An electron in a 60° sector with a harmonic potential: local-energy bounds

In effective atomic units, H = −½∇² + 0.005r² acts in the 2D continuum region r < 5, 0 < φ < π/3, with ψ = 0 at r = 5 and ψ = 0 on the flat part of the boundary. Bound E, the lowest level with the angular factor sin 3φ, from both sides. Levels are counted within that sector.

Bounds, including intermediate ones, are rounded outwards (lower ones down, upper ones up). Gaps and shortfalls come from the printed numbers.

Since 0.005r² ≥ 0, and the lowest level without it is at least 0.8141, E ≥ 0.8141.

The angular factor is an eigenfunction of the angular Laplacian with eigenvalue −9. Put r = 5x and write the radial function as r³ f(x). On 0 < x < 1,
  Hf = [−4x f″ − 28f′ + 25x³ f]/(200x).
The boundary condition is f(1) = 0. If f > 0 inside, E lies between the extremes of the local energy e = Hf/f (Barta). For e to stay finite, f needs f′(0) = 0 and f″(1) = −7f′(1).

For f = a₀ + a₁x + a₂x² + a₃x³ that means a₁ = 0, a₀ + a₁ + a₂ + a₃ = 0 and 7a₁ + 16a₂ + 27a₃ = 0, so f = 11 − 27x² + 16x³ = (1 − x)(11 + 11x − 16x²). Then e = (1728 + 275x² + 275x³ − 400x⁴)/(2200 + 2200x − 3200x²), which is least near x = 0.30 and greatest at x = 1, so 0.683 ≤ E ≤ 1.565.

Degree 5 allows:
  f = (1 − x)(6 + 6x − 14x² + x³ + 3x⁴) = 6 − 20x² + 15x³ + 2x⁴ − 3x⁵,
  f′ = −40x + 45x² + 8x³ − 15x⁴,
  f″ = −40 + 90x + 24x² − 60x³,
  200x·Hf = 1280x − 1620x² − 170x³ + 660x⁴ − 500x⁵ + 375x⁶ + 50x⁷ − 75x⁸,
  e = (256 − 68x − 102x² + 30x³ − 70x⁴ + 5x⁵ + 15x⁶)/(240 + 240x − 560x² + 40x³ + 120x⁴).
Expand both polynomials in x^j(1 − x)^(6 − j):
j | numerator | denominator | ratio
0 | 256 | 240 | 1.067
1 | 1468 | 1680 | 0.874
2 | 3398 | 4240 | 0.801
3 | 4062 | 5000 | 0.812
4 | 2568 | 2880 | 0.892
5 | 743 | 760 | 0.978
6 | 66 | 80 | 0.825
The denominators are positive, so f has no other zero and e is a weighted mean of the ratios. Rows 2 and 0 prove 0.801 ≤ E ≤ 1.067.

The next level in the sector is Δ ≈ 1.08 higher. Polynomials fitted to flatten e about a numerical solution's energy, checked exactly, give:
degree | lower | upper | gap/Δ | seconds
5 | 0.81 | 0.92 | 0.10 | 0.008
7 | 0.8679 | 0.8750 | 0.0066 | 0.01
9 | 0.87164 | 0.87188 | 2.2e-4 | 0.01
11 | 0.8717574 | 0.8717629 | 5.1e-6 | 0.02
14 | 0.8717601684 | 0.8717601770 | 8.0e-9 | 0.03

At E ≈ 0.87176 the eigenfunction's series begins 1 − 2.72x² + 3.12x⁴, and f/6 begins 1 − 3.33x² + 2.5x³ + 0.333x⁴ − 0.5x⁵. The printed f of degree 5 has ⟨r⟩ ≈ 3.339, against 3.317 for the eigenfunction (both uncertified). Its bounds are 0.25 Δ apart, while its mean energy is only 3.0e-4 Δ above E (from unrounded values). The comparison bound falls short of the best upper bound by 0.053 Δ (potential's minimum).

Local-energy bounds on the same level as the outer wall moves:
outer wall's r | lower | upper
3.5 | 1.6898 | 1.6899
4.5 | 1.0518 | 1.0519
5 | 0.8717 | 0.8718
6.5 | 0.5778 | 0.5779